Beyond T2 with three-electron density matrices: thioacetone (C₃H₆S) with C–C at 3 Å, (8e, 8o)

The model geometry is C2v, with these bond lengths in Å: C1–C2, C2–C3 1.49; C2–S 1.62; C1–H1, C1–H3, C3–H5, C3–H6 1.09; C1–H2, C3–H4 1.09. Angles: C3–C2–C1 117°, H2–C1–C2 111°, H1–C1–C2 110°. Dihedrals: H1–C1–C2–C3 −59°, C3–C2–C1–H2 180°, S–C2–C1–H2 0°. From there C1–C2 and C2–C3 are set to 3 Å, the pieces moving rigidly. H is the Coulomb Hamiltonian of 8 electrons in the 8 natural orbitals of a ¹A₁ CASSCF/6-31G solution, with 16 inner orbitals (8 a₁, 1 a₂, 2 b₁, 5 b₂) kept full. This finite model is defined by its integrals in double precision, and its lower bounds say nothing about the continuum.

Orbitals (C2v labels; main atomic weights):
1 (a₁): σ(C2–S); S 3p 52%, C2 2s 30%
2 (a₁): on C2; C2 2s 51%, C2 2p 41%
3 (b₁): π(C2–S); S 3p 66%, C2 2p 34%
4 (b₂): nonbonding; C1/C3 2p 83%, C1/C3 2s 11%
5 (a₁): nonbonding; C1/C3 2p 84%, C1/C3 2s 12%
6 (b₁): π*(C2–S); C2 2p 66%, S 3p 34%
7 (b₂): π*(C2–S); C2 2p 79%, S 3p 17%
8 (a₁): σ*(C2–S); S 3p 38%, C2 2p 36%

The determinant Φ with occupations |22220000⟩ lies at −514.0830 hartree. E is H's lowest singlet eigenvalue, in millihartree (mEh) from there, and −E will be called the correlation energy. How much of the gap that the two-electron conditions leave do the four three-electron conditions close, and which of them matter?

Energy bounds are rounded outwards (lower ones down, upper ones up). The gaps and percentages that follow come from the printed numbers, except the last sentence's shares, which are rounded to add up to 100%.

⟨H⟩ is linear in the one- and two-electron density matrices (the moments), so its minimum under conditions that every state obeys is a lower bound, here certified in interval arithmetic. The minimizing moments are called the optimum. With annihilators a, occupations n = a†a and their total N, ⟨B†B⟩ ≥ 0 for any linear combination B of monomials aa (D), a†a† (Q) or a†a (G). For aaa (T1) or a†aa (T2), the three-electron terms cancel in ⟨B†B + BB†⟩ ≥ 0. The moments are spin-invariant, and obey the sum rules ⟨X(N − 8)⟩ = ⟨XS_z⟩ = 0 for X = 1 or a†a.

Full CI (492 ¹A₁ functions) gives a state Ψ with the leading weights |22220000⟩ 0.498, |22202000⟩ 0.414, |22020200⟩ 0.014, |21211010⟩ 0.013, |22002200⟩ 0.011, |20220020⟩ 0.0057. With such a weight, Φ may lie well above the Hartree–Fock determinant, which would make relative gaps look smaller. Ψ proves E ≤ −289.0384 and is numerically exact, so a lower bound's gap to that is its own slack. With two-electron moments alone:
conditions | E ≥ | gap | gap over −E | seconds
DQG | −309.4 | 20.3616 | 7.0% | 0.2
DQG+T1 | −296.93 | 7.8916 | 2.7% | 0.6
DQG+T1+T2 | −290.034 | 0.9956 | 0.34% | 3.7

T1 and T2 each ask only that a sum of two squares be positive. With three-electron moments as further unknowns, each square can be held positive alone: ⟨B†B⟩ ≥ 0 for B of type aaa (D3) and a†a†a† (Q3), which add up to T1, and a†aa (E3) and a†a†a (F3), which add up to T2. The sum rules, now also with X = a†a†aa, tie the 56 electron triples to the 28 pairs. The unknowns grow from 352 to 4,488, and the new conditions are matrices of these sizes, by spatial symmetry.
operators | a₁ | a₂ | b₁ | b₂
D3, Q3, spin 1/2 | 52 | 32 | 42 | 42
D3, Q3, spin 3/2 | 12 | 16 | 14 | 14
E3, F3, spin 1/2 | 160 | 96 | 128 | 128
E3, F3, spin 3/2 | 64 | 48 | 56 | 56

Each line below adds some of them to DQG+T1+T2. An eigenvalue is the least value of a condition's mean square over B with coefficients of norm 1, and the last column has those below −10⁻⁵ of the conditions left out, at the optimum found. That optimum is uncertified. Its three-electron moments do not enter ⟨H⟩ and need not be unique, so one violated inequality can sometimes be mended at no cost, even where the whole condition cannot.
added | E ≥ | gap over −E | share of the DQG+T1+T2 gap closed | seconds | eigenvalues
D3 and Q3 | −290.030 | 0.34% | 0.4% | 82 | E3 −0.0085, F3 −0.0086
E3 | −289.553 | 0.18% | 48% | 100 | D3 −0.00004, Q3 −0.0011, F3 −0.0022
F3 | −289.464 | 0.15% | 57% | 99 | D3 −0.0022, Q3 −0.00006, E3 −0.0031
E3 and F3 | −289.1984 | 0.055% | 84% | 112 | D3 −0.00005, Q3 −0.00003
all four | −289.1946 | 0.054% | 84% | 115 | –

With D3 and Q3, the optimum violates F3, for example on orbitals 1 [σ(C2–S)], 3 [π(C2–S)], 4, 5 [nonbonding] and 6, 7 [π*(C2–S)]. Take B₁ = a†₅↓a†₆↑a₄↓, B₂ = a†₄↑a†₆↑a₅↑ and B₃ = a†₁↓a†₃↑a₇↓.
rounded mean of | Ψ | optimum
B₁†B₁ = n₄↓(1−n₅↓)(1−n₆↑) = n₄↓ − n₄↓n₅↓ − n₄↓n₆↑ + n₄↓n₅↓n₆↑ | 0.5166 | 0.5157
B₂†B₂ = (1−n₄↑)n₅↑(1−n₆↑) | 0.4293 | 0.4252
B₃†B₃ = (1−n₁↓)(1−n₃↑)n₇↓ | 0.0002 | 0.0001
B₁†B₂ = (1−n₆↑)a†₄↑a†₄↓a₅↓a₅↑ | −0.4681 | −0.4647
B₁†B₃ = a†₄↓a₆↑a₅↓a†₁↓a†₃↑a₇↓ = a†₁↓a†₃↑a†₄↓a₇↓a₆↑a₅↓ | −0.0013 | −0.0006
B₂†B₃ = a†₅↑a₆↑a₄↑a†₁↓a†₃↑a₇↓ = a†₁↓a†₃↑a†₅↑a₇↓a₆↑a₄↑ | 0.0012 | 0.0043
For B = B₁ + B₂ − 3B₃, the last column gives ⟨B†B⟩ = 0.5157 + 0.4252 + 9×0.0001 − 2×0.4647 + 6×0.0006 − 6×0.0043 = −0.0098, against 0.0121 in Ψ. T2 lets this pass, because the optimum's ⟨BB†⟩ is about 8.4, which makes up for it. Imposing this 3×3 block alone gains next to nothing.

With E3, the optimum violates F3, for example on orbitals 1 [σ(C2–S)], 3 [π(C2–S)], 6, 7 [π*(C2–S)] and 8 [σ*(C2–S)]. Take B₁ = a†₈↑a†₈↓a₃↓, B₂ = a†₆↑a†₆↓a₃↓, B₃ = a†₇↑a†₇↓a₃↓ and B₄ = a†₁↑a†₁↓a₃↓.
rounded mean of | Ψ | optimum
B₁†B₁ = n₃↓(1−n₈↑)(1−n₈↓) = n₃↓ − n₃↓n₈↑ − n₃↓n₈↓ + n₃↓n₈↑n₈↓ | 0.94711 | 0.94617
B₂†B₂ = n₃↓(1−n₆↑)(1−n₆↓) | 0.94639 | 0.94484
B₃†B₃ = n₃↓(1−n₇↑)(1−n₇↓) | 0.93358 | 0.93043
B₄†B₄ = (1−n₁↑)(1−n₁↓)n₃↓ | 0.00529 | 0.00497
B₁†B₂ = n₃↓a†₆↑a†₆↓a₈↓a₈↑ | 0.00297 | 0.00295
B₁†B₃ = n₃↓a†₇↑a†₇↓a₈↓a₈↑ | 0.00398 | 0.00407
B₁†B₄ = n₃↓a†₁↑a†₁↓a₈↓a₈↑ | −0.05773 | −0.05820
B₂†B₃ = n₃↓a†₇↑a†₇↓a₆↓a₆↑ | 0.00983 | 0.00994
B₂†B₄ = n₃↓a†₁↑a†₁↓a₆↓a₆↑ | −0.02491 | −0.02492
B₃†B₄ = n₃↓a†₁↑a†₁↓a₇↓a₇↑ | −0.03082 | −0.03158
For B = 2B₁ + B₂ + B₃ + 30B₄, the last column gives ⟨B†B⟩ = 4×0.94617 + 0.94484 + 0.93043 + 900×0.00497 + 4×0.00295 + 4×0.00407 − 120×0.05820 + 2×0.00994 − 60×0.02492 − 60×0.03158 = −0.19309, against 0.20547 in Ψ. T2 lets this pass, because the optimum's ⟨BB†⟩ is about 28, which makes up for it. Imposing this 4×4 block alone gives E ≥ −289.551, closing 0.4% of the gap of that rung.

With F3, the optimum violates E3, for example on orbitals 3 [π(C2–S)], 4 [nonbonding] and 6, 7 [π*(C2–S)]. Take B₁ = a†₄↓a₃↓a₃↑, B₂ = a†₄↓a₆↓a₆↑ and B₃ = a†₄↓a₇↓a₇↑.
rounded mean of | Ψ | optimum
B₁†B₁ = n₃↑n₃↓(1−n₄↓) = n₃↑n₃↓ − n₃↑n₃↓n₄↓ | 0.43337 | 0.43147
B₂†B₂ = (1−n₄↓)n₆↑n₆↓ | 0.01601 | 0.01586
B₃†B₃ = (1−n₄↓)n₇↑n₇↓ | 0.00717 | 0.00735
B₁†B₂ = (1−n₄↓)a†₃↑a†₃↓a₆↓a₆↑ | −0.07219 | −0.07172
B₁†B₃ = (1−n₄↓)a†₃↑a†₃↓a₇↓a₇↑ | −0.00325 | −0.00340
B₂†B₃ = (1−n₄↓)a†₆↑a†₆↓a₇↓a₇↑ | 0.00506 | 0.00628
For B = B₁ + 6B₂ − 4B₃, the last column gives ⟨B†B⟩ = 0.43147 + 36×0.01586 + 16×0.00735 − 12×0.07172 + 8×0.00340 − 48×0.00628 = −0.01485, against 0.04129 in Ψ. T2 lets this pass, because the optimum's ⟨BB†⟩ is about 26, which makes up for it. Imposing this 3×3 block alone gains next to nothing.

The optima can be compared with Ψ. In this selection, n with no arrow counts both spins, and S is an orbital's spin.
rounded mean of | Ψ | all four | DQG+T1+T2 | DQG
n₁ | 1.972 | 1.972 | 1.971 | 1.961
n₂ | 1.936 | 1.935 | 1.930 | 1.852
n₃ | 1.925 | 1.924 | 1.922 | 1.892
n₄ | 1.092 | 1.093 | 1.096 | 1.148
n₅ | 0.909 | 0.908 | 0.904 | 0.852
n₆ | 0.089 | 0.089 | 0.092 | 0.119
n₇ | 0.046 | 0.047 | 0.051 | 0.135
n₈ | 0.033 | 0.033 | 0.034 | 0.041
a†₅↑a†₅↓a₄↓a₄↑ | −0.489 | −0.489 | −0.485 | −0.432
a†₆↑a†₆↓a₃↓a₃↑ | −0.160 | −0.160 | −0.160 | −0.179
a†₇↑a†₇↓a₂↓a₂↑ | −0.103 | −0.103 | −0.104 | −0.105
S₃·S₆ | −0.012 | −0.012 | −0.012 | −0.008
S₂·S₅ | −0.008 | −0.009 | −0.011 | −0.049

So −289.1946 ≤ E ≤ −289.0384. The three-electron conditions divide the gap by about 0.9956/0.1562 = 6.4, for 31 times the run time. What is left is the sum of the certificate's squares in Ψ. In the one found, before rounding, F3 holds 50%, E3 holds 45%, D3 holds 3% and the others 2%.